Density-matrix conditions for a complete bipartite graph of 3 and 4 sites in the Hubbard model

The seven sites have one orbital each, and the 12 bonds are 3–4, 1–4, 1–5, 1–6, 1–7, 2–4, 2–5, 2–6, 2–7, 3–5, 3–6 and 3–7. The Hamiltonian is H = −t Σ hᵢⱼ + U Σ nᵢ↑nᵢ↓, where hᵢⱼ = Σσ (c†ᵢσ cⱼσ + h.c.) hops along a bond. Here t = 1 and U = 8, so energies are in units of t.

We bound E₀, the lowest energy of this finite lattice model with six electrons and any spin, by minimizing ⟨H⟩ under conditions that every two-electron density matrix obeys. The dual solutions are verified in interval arithmetic.

Bounds are rounded outwards (lower ones down, upper ones up). Gaps, gains and their percentages come from the printed numbers, and those marked ≤ are rounded up.

The one-electron levels are ±3.464 and 0 (five times), so six free electrons leave an open shell, with four in the five orbitals at 0. The best determinant found, with Sᶻ = 2, gives E₀ ≤ −3.654 and a Lanczos vector of spin 1 over 1225 determinants gives E₀ ≤ −4.131, a correlation energy of 0.477.

Averaged over spin rotations and the 144 permutations of the sites that preserve H, the one- and two-electron density matrices have 44 distinct entries, which fix ⟨H⟩ and are tied by ⟨Σnᵢ⟩ = 6 and ⟨c†c(Σnᵢ − 6)⟩ = 0. Condition D asks for ⟨A†A⟩ ≥ 0 for every combination A of products cc, which gives blocks of 28 singlet and 21 triplet pairs. Alone, it lets all 15 electron pairs take the ground state of two electrons with the one-body terms divided by 5. That energy is at least −1.1971 for a singlet and −0.6929 for a triplet, so E₀ ≥ 15×(−1.1971) = −17.9565. This puts 5.33 electrons in one orbital.

Q does the same for c†c†, and G for c†c less a constant, with 49 charge and 49 spin operators. T1 and T2 ask for ⟨A†A + AA†⟩ ≥ 0 with A made of ccc or of c†cc, in which three-electron terms cancel; T2 has 343 spin-½ and 147 spin-3/2 operators. Symmetry splits the blocks further.

conditions | largest block | seconds | E₀ ≥ | gap/correlation energy
DQ | 10 | 0.04 | −5.667 | 322%
DG | 13 | 0.06 | −5.236 | 232%
DQG | 13 | 0.08 | −5.178 | 219%
DQG + T1 | 22 | 0.1 | −4.833 | 147%
DQG + T2 terms within a bond | 15 | 0.1 | −5.178 | 219%
DQG + T2 terms on any two sites | 33 | 0.2 | −5.093 | 202%
DQG + T1 + T2 | 69 | 0.5 | −4.689 | 117%

The optima found violate the missing conditions by these lowest eigenvalues, for A with a unit vector of coefficients over distinct products of spin orbitals.

optimum | Q (singlet, triplet) | G (charge, spin) | T1 (spin ½, 3/2) | T2 (spin ½, 3/2)
D | −1.8, −1.8 | −1.3, −11 | −1.8, −1.8 | −11, −11
DQ | imposed | −0.28, −0.28 | −0.11, −0.052 | −0.34, −0.31
DG | −0.062, ≥ 0 | imposed | −0.085, ≥ 0 | −0.094, −0.056
DQG | imposed | imposed | −0.080, ≥ 0 | −0.084, −0.060
DQG + T1 | imposed | imposed | imposed | −0.036, −0.057

A most violated T2 operator at the DQG optimum has 0%, 59% and 41% of its weight on one, two and three sites. Of the 0.489 that T1 and T2 gain together, T1 alone brings 71% and T2 within bonds 0%. Taking one block out of DQG lowers its unrounded bound by 1.572 for D's singlets, 0.386 for G's spin block, 0.059 for Q's singlets, 0.052 for G's charge block and 0.010 for D's triplets, and by under 0.001 for Q's triplets. Some of the uncertified optimal moments compare with the symmetry-averaged trial state's as follows.

moment | DQ | DQG | all five | trial state
⟨n₁⟩ | 0.844 | 0.834 | 0.839 | 0.898
⟨n₄⟩ | 0.867 | 0.874 | 0.871 | 0.826
⟨n₁↑n₁↓⟩ | 0.006 | 0.011 | 0.018 | 0.032
⟨n₄↑n₄↓⟩ | 0.005 | 0.008 | 0.014 | 0.010
⟨h₁₄⟩ | 0.497 | 0.475 | 0.462 | 0.434
⟨S₁·S₄⟩ | −0.259 | −0.179 | −0.145 | −0.055
natural occupation 2 | 0.835 | 0.864 | 0.854 | 1.000
natural occupation 3 | 0.835 | 0.864 | 0.854 | 1.000
natural occupation 4 | 0.835 | 0.864 | 0.854 | 0.762
natural occupation 5 | 0.782 | 0.796 | 0.801 | 0.762

As the electron number N varies, the first three rungs give these lower bounds.

N | best determinant | trial spin | E₀ ≤ | DQ | DG | DQG | last gap/correlation energy
2 | −5.76753 | 0 | −6.33951 | −6.33952 | −6.33952 | −6.33952 | ≤0.01%
3 | −5.300 | 1/2 | −5.956 | −6.671 | −6.159 | −6.159 | 31%
4 | −4.985 | 0 | −5.642 | −6.595 | −5.982 | −5.980 | 51%
5 | −4.447 | 1/2 | −5.094 | −6.307 | −5.747 | −5.731 | 98%
6 | −3.654 | 1 | −4.131 | −5.667 | −5.236 | −5.178 | 219%
7 | −2.660 | 1/2 | −3.005 | −3.868 | −3.274 | −3.241 | 68%
8 | 4.346 | 1 | 3.869 | 2.333 | 1.250 | 2.822 | 219%